The magnetization curve of a spin-½ Heisenberg strip with three sites and seven squares per cell

Each cell n ∈ ℤ has spins aₙ, bₙ and cₙ of length ½ (ħ = 1), and

H = H₀ − h Sᶻ_total, with H₀ = Σₙ [aₙ·bₙ + bₙ·cₙ₊₁ + aₙ·cₙ + aₙ·aₙ₊₁ + cₙ·cₙ₊₁ + cₙ·aₙ₊₂].

Bound M, the ground state's Sᶻ per cell, for h ≥ 0.

Bounds on energies, M and h are rounded outwards (lower ones down, upper ones up). Widths come from the printed bounds.

Let e(h) be the ground-state energy per cell. At h = 3.2, the translates of

K = a₂·b₂ + b₁·c₂ + a₂·c₂ + a₂·a₃ + c₁·c₂ + c₁·a₃ − 2 aᶻ₂ − 1.2 aᶻ₃ − 1.6 bᶻ₁ − 1.6 bᶻ₂ − 1.25 cᶻ₁ − 1.95 cᶻ₂

add up to H. The lowest sectors of K begin at −2.706 for total Sᶻ = 0 (20 states), −3.828 for 1 (15), −4.0221 for 2 (6) and −3.3 for 3 (1). So e(3.2) ≥ −4.023.

Below, L ≤ e comes in the same way from clusters of up to ten spins, with the best added operator that cancels between translates. These are separate certificates, which are not printed, and L(3.2) = −3.792 improves on the bound from K. A matrix-product state with ⟨H₀⟩ ≤ ε and magnetization m (both rounded safely) gives e ≤ U = ε − hm, rounded up. Reversing all spins shows that M ≥ 0 for h > 0. A ground state at h is a trial state at h′, so (h′ − h)M ≤ U(h) − L(h′), and the best h′ on each side gives the last column. A cluster certificate proves M = 1.5 for h > 4.638.

h | ε | m | U | L | proved M
0 | −1.9954 | 0 | −1.9954 | −2.102 | within ±0.24
0.4 | −1.9684 | 0.1207 | −2.0166 | −2.107 | 0 to 0.39
0.8 | −1.8673 | 0.2887 | −2.0982 | −2.181 | 0 to 0.55
1.2 | −1.7104 | 0.4465 | −2.2462 | −2.327 | 0.17 to 0.68
1.6 | −1.5347 | 0.5725 | −2.4507 | −2.537 | 0.33 to 0.79
2 | −1.3321 | 0.6853 | −2.7027 | −2.787 | 0.46 to 0.90
2.4 | −1.098 | 0.7917 | −2.998 | −3.077 | 0.57 to 1.00
2.8 | −0.8213 | 0.8981 | −3.3359 | −3.417 | 0.68 to 1.09
3.2 | −0.4933 | 1.0074 | −3.7169 | −3.792 | 0.79 to 1.22
3.6 | −0.1174 | 1.1179 | −4.1418 | −4.202 | 0.90 to 1.29
4 | 0.2935 | 1.2261 | −4.6109 | −4.685 | 1.02 to 1.37
4.4 | 0.7916 | 1.3444 | −5.1237 | −5.169 | 1.15 to 1.45
4.8 | 1.5 | 1.5 | −5.7 | −5.7 | 1.5

The trial magnetization rises at every step of this grid until it saturates.

At h = 2.4, the rows 1.6 and 3.2 give (−2.537 + 2.998)/0.8 ≤ M ≤ (−2.998 + 3.792)/0.8. That interval depends on the cluster (a run of sites in the order a₁, b₁, c₁, a₂, …) as follows. The row b₁…a₃ beats the −4.023 of K on the same cluster, because K has only simple weights and no other added operator.

best of up to three clusters of each length, by the sum of both L | L(1.6) | L(3.2) | M(2.4) | width, as a part of saturation | time
b₁…a₃ | −3.021 | −4.019 | 0 to 1.28 | 85% | 0.08 s
c₁…c₃ | −2.738 | −3.896 | 0.32 to 1.13 | 54% | 0.1 s
c₁…a₄ | −2.605 | −3.817 | 0.49 to 1.03 | 36% | 0.3 s
b₁…a₄ | −2.563 | −3.812 | 0.54 to 1.02 | 32% | 1 s
first table (up to 10 spins) | −2.537 | −3.792 | 0.57 to 1.00 | 29% | 9 s

The rounded table can't prove an exactly flat plateau, but it limits how wide one can be. A state of magnetization M has ⟨H₀⟩ ≥ L + hM for every row of the first table. To be a ground state it must lie at or below every trial energy, which is possible only between the fields listed here for chosen values of M.

M | ⟨H₀⟩ ≥ | lowest h | highest h
0 | −2.102 | 0 | (−1.8673 + 2.102)/0.2887 ≤ 0.82
1/2 | −1.727 | (−1.727 + 1.8673)/(0.5 − 0.2887) ≥ 0.66 | (−1.3321 + 1.727)/(0.6853 − 0.5) ≤ 2.14
1 | −0.592 | (−0.592 + 1.098)/(1 − 0.7917) ≥ 2.42 | (0.2935 + 0.592)/(1.2261 − 1) ≤ 3.92